# A lower bound from separate bonds, with squares for the couplings between them: 7 electrons in 6 orbitals of H₃C···H···CN with H1 1.09 Å from C2 and 2.35 Å from C6

The reacting complex H₃C···H···CN, with H1 1.09 Å from C2 and 2.35 Å from C6, in a straight line. Bond lengths in Å: C6–N 1.14. We keep 7 electrons in 6 atom-centred combinations of ROHF/cc-pVDZ orbitals of the doublet, and freeze the other 16. They are 1 = s(H1), 2 = sp(C2→H1), 3 = sp(N), 4 = p(C6), 5 = p(N), 6 = sp(C6). Only the Coulomb integrals (pp|qq) and the larger exchange integrals (pq|pq) are kept, and the mean field of the others is included in h. Off-diagonal elements of h that are smaller than 20 millihartree are dropped.

H = Σ h_pq E_pq + ½ Σ (pq|rs) (E_pq E_rs − δ_qr E_ps), where E_pq = a†_p↑ a_q↑ + a†_p↓ a_q↓. It is defined by these rounded integrals, in units of 10 millihartree, with h_pq = h_qp and (pq|rs) = (qp|rs) = (rs|pq). Any others are zero.
h11 = −183, h22 = −165, h33 = −293, h44 = −238, h55 = −276, h66 = −261, h12 = −40, h16 = −8, h26 = 2, h36 = 7, h45 = −20
(11|11) = 82, (11|22) = 50, (11|33) = 14, (11|44) = 23, (11|55) = 16, (11|66) = 28, (22|22) = 78, (22|33) = 11, (22|44) = 16, (22|55) = 12, (22|66) = 19, (33|33) = 78, (33|44) = 32, (33|55) = 67, (33|66) = 29, (44|44) = 63, (44|55) = 39, (44|66) = 57, (55|55) = 75, (55|66) = 34, (66|66) = 68
(35|35) = 10, (46|46) = 7

Proved bounds are rounded outwards, the gaps between them come from the printed numbers, and a number after “at most” is rounded up. Means, estimates and other approximate numbers below are rounded one at a time, so a list of them can miss its exact total in the last digit, and one that shows as zero may just be small. The bounds and gains that are used to compare choices come from unrounded coefficients, so a proof with rounded ones can differ from them. Choices that are combined are tuned again together, so their gains do not simply add.

The aim is to bound the lowest energy E of 7 electrons from below, while solving nothing larger than two orbitals. Write E12 for E_pq with p = 1 and q = 2, n1 = E11, T12 = E12 + E21, d1 = n1 (n1 − 1)/2 for double occupation, and |X|² = X†X.

An exchange integral K = (pq|pq) contributes −½ K n_p n_q − 2K S_p·S_q + K P_pq to H, where S_p is the spin in orbital p and P_pq = (E_pq² + E_qp²)/2 moves a pair. Between fragments, count its first term as part of the Coulomb repulsion.

## Choosing the fragments

Keep together pairs of orbitals that form bonds in the Hartree–Fock state, and give each fragment the number of electrons that it has there, rounded:
A: orbitals 1 and 2, joined by h12 = −40, with two electrons
B: orbital 3, with two electrons
C: orbitals 4 and 5, joined by h45 = −20, with two electrons
F: orbital 6, with one electron
Solving each bond in the mean field of the rest gives occupations near m = (0.9, 1.1, 2, 1, 1, 1). The potential that these put on each orbital from the other fragments is (95, 69, 147.7, 155.8, 185.6, 191.6). Measure each fragment's excess of electrons Q, and each bond's dipole D, from them:
QA = n1 + n2 − 2, QB = n3 − 2, QC = n4 + n5 − 2, QF = n6 − 1
DA = (n1 − n2)/2 + 0.1, DC = (n4 − n5)/2

Then, with the mean field's double counting as the constant,
H = −494.9 + HA + HB + HC + HF + W − 8 T16 + 2 T26 + 7 T36 − 20 S3·S5 + 10 P35 − 14 S4·S6 + 7 P46
HA = −88 n1 − 96 n2 + 82 d1 + 78 d2 + 50 n1 n2 − 40 T12
HB = −145.3 n3 + 78 d3
HC = −82.2 n4 − 90.4 n5 + 63 d4 + 75 d5 + 39 n4 n5 − 20 T45
HF = −69.4 n6 + 68 d6
W = 12.5 QA QB + 16.75 QA QC + 23.5 QA QF + 5.5 QA DC + 47 QB QC + 29 QB QF + 3 QB DA − 30 QB DC + 43.75 QC QF + 5.5 QC DA + 9 QF DA + 19.5 QF DC + 3 DA DC

## A trial state

Each bond's lowest singlet comes from a 3 × 3 matrix. With the electrons created in the order of their orbitals, up before down, the fragments' states are close to
φA = 37|20⟩ + 50|↑↓⟩ − 50|↓↑⟩ + 46|02⟩, with ⟨HA⟩ ≈ −200.81 and ⟨DA²⟩ ≈ 0.40
φB = |2⟩, with ⟨HB⟩ ≈ −212.60
φC = 33|20⟩ + 50|↑↓⟩ − 50|↓↑⟩ + 36|02⟩, with ⟨HC⟩ ≈ −161.35 and ⟨DC²⟩ ≈ 0.32
φF = |↑⟩, with ⟨HF⟩ ≈ −69.40
From the unrounded means, their product Φ has an energy of about −1139.06. Mixing in a little of what the couplings do to it, in amounts that are tuned numerically with the whole of H, gives
ψ = (1 + 0.06 E16 − 0.03 E26 + 0.08 E61 + 0.04 E62 − 0.18 E63) Φ
and summing exactly over its determinants shows that E ≤ −1141.16.

## A first bound

Each T lies between −2 and 2, so the hops between fragments contribute at least −34. Each P_pq − 2 S_p·S_q is at least −1, as its two parts act on different occupations, so the exchange contributes at least −17. W has only cross terms, and since 2xy ≥ −x² − y², it becomes a sum of squares once enough of each Q² and D² is added. What is added is subtracted from that fragment's Hamiltonian. The amounts are tuned numerically. A Q² costs nothing so long as the fragment still prefers its own number of electrons, but a D² costs its mean value, so the tuning keeps those small.

Completing squares exactly, with the last Q eliminated, confirms that
W + 34.8 QA² + 36.6 QB² + 26.2 QC² + 28.6 QF² + 1.3 DA² + 17.8 DC² ≥ 0.
Subtract from each fragment's Hamiltonian all the terms that were added for it to complete squares, and also μQ, with μ = −30, which changes nothing as the Q add up to zero. Its lowest levels with each number of electrons, rounded down, are then these.

| fragment | 0 | 1 | 2 | 3 | 4 |
| --- | --- | --- | --- | --- | --- |
| A | −199.22 | −197.33 | −201.35 | −141.57 | −87.22 |
| B | −206.40 | −211.90 | −212.60 | none | none |
| C | −164.80 | −167.37 | −168.01 | −132.65 | −96.00 |
| F | −58.60 | −69.40 | −69.40 | none | none |

Adding the lowest of each gives E ≥ −494.9 − 34 − 17 − 201.35 − 212.6 − 168.01 − 69.4 = −1197.26.

The lower bound is at most 56.10 below the upper bound. Evaluating each nonnegative part in ψ shows where that slack lies.

| part | slack |
| --- | --- |
| the bound on the hops | 30.07 |
| the bound on the exchange | 17.00 |
| the quadratic form | 7.77 |
| fragment A, above its lowest level | 0.28 |
| fragment B, above its lowest level | 0.02 |
| fragment C, above its lowest level | 0.92 |
| fragment F, above its lowest level | 0.04 |

## What to improve

The couplings lower the energy from Φ to ψ by only about 2.10, as they act at second order, while this bound pays for them at first order. The cure is to use squares whose large part gives zero on Φ.

For the hops, it may help to use each bond's bonding and antibonding orbitals, which are nearly full and nearly empty unless the bond is stretched. Name them after the bond, with a star for antibonding. Before normalizing, simple ones are
A = (1, 1) and A* = (1, −1) on orbitals 1 and 2, with ⟨nA*⟩ ≈ 0.02 in φA
C = (1, 1) and C* = (1, −1) on orbitals 4 and 5, with ⟨nC*⟩ ≈ 0.07 in φC
Between the normalized orbitals, the hops are
−(6/√2) T(A, 6) − (10/√2) T(A*, 6) + 7 T(3, 6)

With the best coefficients, better squares would gain this much (computed, not proved).

| better squares for | gain |
| --- | --- |
| the hops as they stand | 22.05 |
| the hops in terms of bonding and antibonding orbitals | 21.21 |
| the exchange | 9.58 |
| the dipoles | 6.84 |

Combined with the exchange and the dipoles, the two ways of treating the hops would gain about 43.20 and 42.64 in all, when tuned together. Treat the hops as they stand, the exchange and the dipoles.

Besides rounding, two things can make a proof fall short: its tuning leaves safety margins, and it doesn't split a coupling between two fragments if either unrounded part would be under a fifth of it.

## Squares for the charge transfer

Let [Q > 0] and [Q < 0] project on too many and too few electrons in the fragment of orbital p. Removing an electron from p either starts from Q > 0 or ends at Q < 0, so, summing over spin,
|α a_p [Q > 0] + τ a_q|²/α + |α′ a_p† [Q < 0] − τ a_q†|²/α′ = τ T_pq + α n_p [Q > 0] + (τ²/α) n_q + α′ (2 − n_p) [Q < 0] + (τ²/α′)(2 − n_q).
The terms with α and α′ act only on ionized fragments, whose levels have room to come down. A hop's coefficient can be split into a part τ for each of its ends, to use the room in both fragments. With tuned values, and rounding up,
−8 T16 + 40.2 n1 [QA > 0] + 1.6 n6 + 23.1(2 − n1) [QA < 0] + 2.78(2 − n6) ≥ 0
2 T26 + 11 n2 [QA > 0] + 0.37 n6 + 6.4(2 − n2) [QA < 0] + 0.63(2 − n6) ≥ 0
7 T36 + 9.95(2 − n3) [QB < 0] + 4.93(2 − n6) ≥ 0

## Squares for the exchange

The spin S_p of one orbital in a bond turns the bond's singlet into its triplet. So does the anti-Hermitian spin current S_pq − S_qp, where S_pq = ½ a_p† σ a_q with σ the Pauli matrices. A combination Y of the two annihilates the singlet if, apart from its sign, the current's coefficient is the covalent amplitude divided by the sum of the ionic ones. Rounding that gives
Y4 = S4 − 0.72(S45 − S54)
Y5 = S5 + 0.72(S45 − S54)

The spin of a filled or empty orbital gives zero on Φ as it is, so there Y_p = S_p. For a spin S_r in another fragment, summing over components, |α Y_p + ½ τ S_r|²/α = τ S_p·S_r + α |Y_p|² + (τ²/4α) S_r², and α can grow until an excited level of p's fragment comes down to its ground state. With tuned values, and rounding up,
−20 S3·S5 + 7.88|Y5|² + 12.7 S3² ≥ 0
−14 S4·S6 + 9.14|Y4|² + 5.37 S6² ≥ 0

Removing a pair from orbital p, with b_p = a_p↓ a_p↑, either starts from Q > 0 in its fragment or ends at Q < −1. With brackets for the projectors on these, and e_p = 1 − n_p + d_p for an empty orbital, the squares |α b_p [Q > 0] + τ b_q|²/α + |α′ b_p† [Q < −1] + τ b_q†|²/α′ give, after rounding up,
10 P35 + 40.6 e3 [QB < −1] + 2.47 e5 ≥ 0
7 P46 + 15.6 d4 [QC > 0] + 3.15 d6 + 3.23 e4 [QC < −1] + 15.2 e6 ≥ 0

## Squares for the dispersion

Give half of each product of two dipoles to each of its bonds. The terms of W with a dipole are then Σ D V, where the fields are
VA = 3 QB + 5.5 QC + 9 QF + 1.5 DC
VC = 5.5 QA − 30 QB + 19.5 QF + 1.5 DA
D doesn't vanish on a bond's state φ, but the anti-Hermitian current E_pq − E_qp excites φ in nearly the same way. So R = D + y (E_pq − E_qp) nearly annihilates it, when y minimizes the length of Rφ:
RA = DA − 0.41(E12 − E21), with ⟨|RA|²⟩ ≈ 0.000 in φA
RC = DC − 0.34(E45 − E54), with ⟨|RC|²⟩ ≈ 0.001 in φC
The current drops out of the cross term of the square w |R + V/2w|² = w |R|² + D V + V²/4w, because it commutes with V. That replaces D V by −V²/4w, a polarization energy, and subtracts w |R|² from the bond's Hamiltonian. So w can grow until that brings one of the bond's other levels down to φ. Tuning all the coefficients together gives w = 37.6 for A and w = 29.3 for C. What is left of W is its terms with two Q, which we call W′.

## The improved bound

Completing squares exactly, with the last Q eliminated, confirms that
W′ − VA²/150.4 − VC²/117.2 + 2.5 QA² + 27.9 QB² + 28.4 QC² + 25 QF² + 0.6 DA² + 0.1 DC² ≥ 0.
Subtract from each fragment's Hamiltonian all the terms that were added for it to complete squares, and also μQ, with μ = −19.5, which changes nothing as the Q add up to zero. Its lowest levels with each number of electrons, rounded down, are then these.

| fragment | 0 | 1 | 2 | 3 | 4 |
| --- | --- | --- | --- | --- | --- |
| A | −108.39 | −200.53 | −201.10 | −199.60 | −81.79 |
| B | −211.10 | −212.18 | −212.60 | none | none |
| C | −158.30 | −161.72 | −162.09 | −161.61 | −141.40 |
| F | −76.38 | −83.74 | −83.39 | none | none |

Adding the lowest of each gives E ≥ −494.9 − 201.1 − 212.6 − 162.09 − 83.74 = −1154.43.

The lower bound is at most 13.27 below the upper bound. Evaluating each nonnegative part in ψ shows where that slack lies.

| part | slack |
| --- | --- |
| the squares for T16 | 3.23 |
| the squares for T26 | 1.19 |
| the squares for T36 | 2.66 |
| the squares for S3·S5 | 0.30 |
| the squares for P35 | 0.36 |
| the squares for S4·S6 | 3.86 |
| the squares for P46 | 0.18 |
| the square with RA | 0.04 |
| the square with RC | 0.66 |
| the quadratic form | 0.36 |
| fragment A, above its lowest level | 0.05 |
| fragment B, above its lowest level | 0.01 |
| fragment C, above its lowest level | 0.32 |
| fragment F, above its lowest level | 0.04 |
| rounding of the total and of the rows above | 0.01 |

## Result

So −1154.43 ≤ E ≤ −1141.16 is proved for this Hamiltonian. The window is 13.27 wide (about 133 millihartree). Diagonalizing in floating point gives E ≈ −1142.43, which isn't part of the proof.

# The same method for 7 electrons in 6 orbitals of H₃C···H···CN with H1 2.37 Å from C2 and 1.07 Å from C6

The reacting complex H₃C···H···CN, with H1 2.37 Å from C2 and 1.07 Å from C6, in a straight line. Bond lengths in Å: C6–N 1.14. We keep 7 electrons in 6 atom-centred combinations of ROHF/cc-pVDZ orbitals of the doublet, and freeze the other 16. They are 1 = s(H1), 2 = sp(C6→H1), 3 = sp(N), 4 = p(C6), 5 = p(N), 6 = sp(C2). Only the Coulomb integrals (pp|qq) and the larger exchange integrals (pq|pq) are kept, and the mean field of the others is included in h.

H = Σ h_pq E_pq + ½ Σ (pq|rs) (E_pq E_rs − δ_qr E_ps), where E_pq = a†_p↑ a_q↑ + a†_p↓ a_q↓. It is defined by these rounded integrals, in units of 10 millihartree, with h_pq = h_qp and (pq|rs) = (qp|rs) = (rs|pq). Any others are zero.
h11 = −218, h22 = −284, h33 = −297, h44 = −261, h55 = −282, h66 = −142, h12 = −44, h13 = −4, h16 = −10, h23 = 6, h26 = 5, h45 = −20
(11|11) = 83, (11|22) = 52, (11|33) = 20, (11|44) = 38, (11|55) = 22, (11|66) = 28, (22|22) = 85, (22|33) = 29, (22|44) = 63, (22|55) = 33, (22|66) = 19, (33|33) = 77, (33|44) = 32, (33|55) = 66, (33|66) = 11, (44|44) = 63, (44|55) = 38, (44|66) = 17, (55|55) = 75, (55|66) = 12, (66|66) = 59
(24|24) = 8, (35|35) = 9

The aim is to bound the lowest energy E of 7 electrons from below, while solving nothing larger than two orbitals.

## Choosing the fragments

Keep together pairs of orbitals that form bonds in the Hartree–Fock state, and give each fragment the number of electrons that it has there, rounded:
A: orbitals 1 and 2, joined by h12 = −44, with two electrons
B: orbital 3, with two electrons
C: orbitals 4 and 5, joined by h45 = −20, with two electrons
F: orbital 6, with one electron
Solving each bond in the mean field of the rest gives occupations near m = (0.8, 1.2, 2, 0.9, 1.1, 1). The potential that these put on each orbital from the other fragments is (126.4, 166.4, 158.25, 182.2, 192.2, 95.7). Measure each fragment's excess of electrons Q, and each bond's dipole D, from them:
QA = n1 + n2 − 2, QB = n3 − 2, QC = n4 + n5 − 2, QF = n6 − 1
DA = (n1 − n2)/2 + 0.2, DC = (n4 − n5)/2 + 0.1

Then, with the mean field's double counting as the constant,
H = −544.2 + HA + HB + HC + HF + W − 4 T13 − 10 T16 + 6 T23 + 5 T26 − 16 S2·S4 + 8 P24 − 18 S3·S5 + 9 P35
HA = −91.6 n1 − 117.6 n2 + 83 d1 + 85 d2 + 52 n1 n2 − 44 T12
HB = −138.75 n3 + 77 d3
HC = −78.8 n4 − 89.8 n5 + 63 d4 + 75 d5 + 38 n4 n5 − 20 T45
HF = −46.3 n6 + 59 d6
W = 24.5 QA QB + 38 QA QC + 23.5 QA QF + 21 QA DC + 46.75 QB QC + 11 QB QF − 9 QB DA − 29.5 QB DC + 14.5 QC QF − 16 QC DA + 9 QF DA + 5 QF DC − 10 DA DC

## A trial state

Each bond's lowest singlet comes from a 3 × 3 matrix. With the electrons created in the order of their orbitals, up before down, the fragments' states are close to
φA = 31|20⟩ + 47|↑↓⟩ − 47|↓↑⟩ + 50|02⟩, with ⟨HA⟩ ≈ −233.07 and ⟨DA²⟩ ≈ 0.40
φB = |2⟩, with ⟨HB⟩ ≈ −200.50
φC = 32|20⟩ + 50|↑↓⟩ − 50|↓↑⟩ + 37|02⟩, with ⟨HC⟩ ≈ −158.13 and ⟨DC²⟩ ≈ 0.32
φF = |↑⟩, with ⟨HF⟩ ≈ −46.30
From the unrounded means, their product Φ has an energy of about −1182.20. Mixing in a little of what the couplings do to it, in amounts that are tuned numerically with the whole of H, gives
ψ = (1 + 0.06 DA DC + 0.04 E13 + 0.1 E16 − 0.06 E23 − 0.07 E26 + 0.04 E61) Φ
and summing exactly over its determinants shows that E ≤ −1184.62.

## A first bound

Each T lies between −2 and 2, so the hops between fragments contribute at least −50. Each P_pq − 2 S_p·S_q is at least −1, as its two parts act on different occupations, so the exchange contributes at least −17.

Completing squares exactly, with the last Q eliminated, confirms that
W + 53.5 QA² + 44.5 QB² + 34.1 QC² + 22.9 QF² + 9.6 DA² + 16 DC² ≥ 0.
Subtract from each fragment's Hamiltonian all the terms that were added for it to complete squares, and also μQ, with μ = −11, which changes nothing as the Q add up to zero. Its lowest levels with each number of electrons, rounded down, are then these.

| fragment | 0 | 1 | 2 | 3 | 4 |
| --- | --- | --- | --- | --- | --- |
| A | −236.39 | −217.26 | −237.05 | −216.23 | −234.79 |
| B | −200.00 | −194.25 | −200.50 | none | none |
| C | −158.56 | −153.94 | −163.99 | −155.27 | −161.76 |
| F | −33.90 | −46.30 | −45.50 | none | none |

Adding the lowest of each gives E ≥ −544.2 − 50 − 17 − 237.05 − 200.5 − 163.99 − 46.3 = −1259.04.

The lower bound is at most 74.42 below the upper bound.

| part | slack |
| --- | --- |
| the bound on the hops | 45.46 |
| the bound on the exchange | 17.00 |
| the quadratic form | 10.36 |
| fragment A, above its lowest level | 0.68 |
| fragment B, above its lowest level | 0.06 |
| fragment C, above its lowest level | 0.69 |
| fragment F, above its lowest level | 0.18 |
| rounding of the total and of the rows above | −0.01 |

## What to improve

The couplings lower the energy from Φ to ψ by only about 2.42, as they act at second order, while this bound pays for them at first order.

For the hops, it may help to use each bond's bonding and antibonding orbitals, which are nearly full and nearly empty unless the bond is stretched. Before normalizing, simple ones are
A = (3, 4) and A* = (4, −3) on orbitals 1 and 2, with ⟨nA*⟩ ≈ 0.02 in φA
C = (1, 1) and C* = (1, −1) on orbitals 4 and 5, with ⟨nC*⟩ ≈ 0.07 in φC
Between the normalized orbitals, the hops are
2.4 T(A, 3) − 6.8 T(A*, 3) − 2 T(A, 6) − 11 T(A*, 6)

With the best coefficients, better squares would gain this much (computed, not proved).

| better squares for | gain |
| --- | --- |
| the hops as they stand | 30.45 |
| the hops in terms of bonding and antibonding orbitals | 35.17 |
| the exchange | 14.04 |
| the dipoles | 9.33 |

Combined with the exchange and the dipoles, the two ways of treating the hops would gain about 55.90 and 60.64 in all, when tuned together. Treat the hops in terms of bonding and antibonding orbitals, the exchange and the dipoles.

## Squares for the hops that Pauli's principle blocks

A hop τ T between two nearly full orbitals p and q can hardly act. Summing over spin, |α a_p† − τ a_q†|²/α = τ T_pq + α (2 − n_p) + (τ²/α)(2 − n_q), in which both new terms nearly vanish on Φ. Between two nearly empty orbitals, use |α a_p + τ a_q|²/α in the same way. With α tuned, and rounding up,
2.4 T(A, 3) + 3.8(2 − nA) + 1.52(2 − n3) ≥ 0

## Squares for the charge transfer

With tuned values, and rounding up,
−6.8 T(A*, 3) + 19.8(2 − n3) [QB < 0] + 2.34(2 − nA*) ≥ 0
−0.6 T(A, 6) + 1.3 nA [QA > 0] + 0.28 n6 + 2.4(2 − nA) [QA < 0] + 0.15(2 − n6) ≥ 0
−1.4 T(A, 6) + 4.1 n6 [QF > 0] + 0.48 nA + 1.09(2 − n6) [QF < 0] + 1.8(2 − nA) ≥ 0
−5.8 T(A*, 6) + 18.5 nA* [QA > 0] + 1.82 n6 + 17.3(2 − nA*) [QA < 0] + 1.95(2 − n6) ≥ 0
−5.2 T(A*, 6) + 4.05 n6 [QF > 0] + 6.69 nA* + 19(2 − n6) [QF < 0] + 1.43(2 − nA*) ≥ 0

## Squares for the exchange

The spin S_p of one orbital in a bond turns the bond's singlet into its triplet. So does the anti-Hermitian spin current S_pq − S_qp, where S_pq = ½ a_p† σ a_q with σ the Pauli matrices. A combination Y of the two annihilates the singlet if, apart from its sign, the current's coefficient is the covalent amplitude divided by the sum of the ionic ones. Rounding that gives
Y2 = S2 + 0.58(S12 − S21)
Y5 = S5 + 0.72(S45 − S54)

With tuned values, and rounding up,
−16 S2·S4 + 24.1|Y2|² + 2.66 S4² ≥ 0
−18 S3·S5 + 9.47|Y5|² + 8.56 S3² ≥ 0

Removing a pair from orbital p, with b_p = a_p↓ a_p↑, either starts from Q > 0 in its fragment or ends at Q < −1. With brackets for the projectors on these, and e_p = 1 − n_p + d_p for an empty orbital, the squares |α b_p [Q > 0] + τ b_q|²/α + |α′ b_p† [Q < −1] + τ b_q†|²/α′ give
8 P24 + 21 d2 [QA > 0] + 3.05 d4 + 66 e2 [QA < −1] + 0.97 e4 ≥ 0
9 P35 + 31.5 e3 [QB < −1] + 2.58 e5 ≥ 0

## Squares for the dispersion

The terms of W with a dipole are then Σ D V, where the fields are
VA = −9 QB − 16 QC + 9 QF − 5 DC
VC = 21 QA − 29.5 QB + 5 QF − 5 DA
D doesn't vanish on a bond's state φ, but the anti-Hermitian current E_pq − E_qp excites φ in nearly the same way. So R = D + y (E_pq − E_qp) nearly annihilates it, when y minimizes the length of Rφ:
RA = DA − 0.41(E12 − E21), with ⟨|RA|²⟩ ≈ 0.001 in φA
RC = DC − 0.34(E45 − E54), with ⟨|RC|²⟩ ≈ 0.003 in φC
Tuning all the coefficients together gives w = 45.8 for A and w = 30.1 for C.

## The improved bound

Completing squares exactly, with the last Q eliminated, confirms that
W′ − VA²/183.2 − VC²/120.4 + 26.1 QA² + 28.8 QB² + 27.6 QC² + 0.8 QF² + 1.5 DA² + 0.4 DC² ≥ 0.
Subtract from each fragment's Hamiltonian all the terms that were added for it to complete squares, and also μQ, with μ = −5, which changes nothing as the Q add up to zero. Its lowest levels with each number of electrons, rounded down, are then these.

| fragment | 0 | 1 | 2 | 3 | 4 |
| --- | --- | --- | --- | --- | --- |
| A | −240.44 | −241.98 | −242.41 | −241.74 | −213.64 |
| B | −199.34 | −200.29 | −200.50 | none | none |
| C | −124.26 | −144.59 | −161.20 | −160.61 | −150.96 |
| F | −50.18 | −50.50 | −49.90 | none | none |

Adding the lowest of each gives E ≥ −544.2 − 242.41 − 200.5 − 161.2 − 50.5 = −1198.81.

The lower bound is at most 14.19 below the upper bound.

| part | slack |
| --- | --- |
| the squares for T(A, 3) | 0.06 |
| the squares for T(A*, 3) | 2.95 |
| the squares for T(A, 6) | 1.43 |
| the squares for T(A*, 6) | 5.24 |
| the squares for S2·S4 | 1.43 |
| the squares for P24 | 0.90 |
| the squares for S3·S5 | 0.06 |
| the squares for P35 | 0.36 |
| the square with RA | 0.07 |
| the square with RC | 0.38 |
| the quadratic form | 0.70 |
| fragment A, above its lowest level | 0.07 |
| fragment B, above its lowest level | 0.00 |
| fragment C, above its lowest level | 0.54 |
| fragment F, above its lowest level | 0.00 |

## Result

So −1198.81 ≤ E ≤ −1184.62 is proved for this Hamiltonian. The window is 14.19 wide (about 142 millihartree). Diagonalizing in floating point gives E ≈ −1185.02, which isn't part of the proof.